Barta's bound for the XXZ model on a ring of 6 with one edge capped

For 7 spins 1/2, H = Σ (−SᵢˣSⱼˣ − SᵢʸSⱼʸ + 0.5 SᵢᶻSⱼᶻ) over 8 bonds: 1–2, 1–6, 1–7, 2–3, 2–7, 3–4, 4–5, 5–6. Bound the lowest energy E with total Sᶻ = 1/2, and the step from E to the lowest energy with Sᶻ = 3/2.

Bounds are rounded outwards (lower ones down, upper ones up) unless marked “about”, and the stars' minima are rounded down. Errors and the step's range come from the printed bounds.

Every exchange element is −1/2, though the graph has odd loops, so E ≥ min Hψ/ψ for any ψ > 0 on the 35 configurations with 3 spins down. If a counts antiparallel bonds, ψ = 1 has Hψ/ψ = 1 − 0.75a. As a is at most 7 and averages 8×2×3×4/(7×6) = 32/7, −4.25 ≤ E ≤ −2.428.

Take ψ = tᵃ with t = 1.29. Exchanging an antiparallel bond's spins adds −½t^(the change in a) to the diagonal energy. The worst configuration at each a:
a | configurations | down spins of the worst | Hψ/ψ
7 | 2 | {1,3,5} | −0.75 − ½(2t⁻¹ + 4t⁻² + t⁻³) ≥ −2.960
6 | 5 | {1,2,4} | −0.5 − ½(t + 1 + 3t⁻¹ + t⁻²) ≥ −3.109
5 | 14 | {1,3,6} | −0.25 − ½(t² + t + 2 + t⁻¹) ≥ −3.115
4 | 7 | {4,5,7} | −½(2t² + 2t) ≥ −2.955
3 | 4 | {2,3,4} | 0.25 − ½(2t² + t) ≥ −2.060
2 | 3 | {1,2,7} | 0.5 − ½(2t³) ≥ −1.647
So E ≥ −3.115. Raising t worsens the row a = 5, and lowering it a = 6. Numerically, those values of a hold 39% and 30% of the true state's weight.

For comparison, a star of d bonds with Sᶻ = m has its lowest level at −Δ/4 − ½√((d+1)²/4 + (Δ² − 1)m²) if |m| ≤ (d − 1)/2, where Δ = 0.5 is the zz coupling. Its polarized states, at Δd/4, lie higher. H is half the sum of the stars of 2 and 3 bonds around every site, with the minima −0.125 − ½√(1.5² − 0.75×0.5²) and −0.125 − 4/4, so E ≥ ½(−5×0.844 − 2×1.125) = −3.235.

The eigenvector certifies −2.86025 ≤ E ≤ −2.86024. Barta's and Rayleigh's bounds, each optimized, with parameters counted after symmetry and errors relative to that upper end:
  tᵃ (1 parameter): −3.111 (8.8%) and −2.828 (1.1%)
  a factor per bond and site (8 parameters): −3.016 (5.4%) and −2.841 (0.67%)
  + pairs at distance 2 (11 parameters): −2.881 (0.73%) and −2.86007 (0.0059%)
  + all pairs (11 parameters): −2.881 (0.73%) and −2.86007 (0.0059%)
Rayleigh's best t is about 1.408, and at its unrounded value Barta's bound is about −3.4.

With 2 spins down, such functions give [−2.15906, −2.159059]. So by them alone the step lies between −2.15906 + 2.86007 = 0.70101 and −2.159059 + 2.881 = 0.721941. That sector's eigenvector certifies [−2.159060, −2.159059], and the two eigenvectors narrow the difference to [0.70118, 0.701191].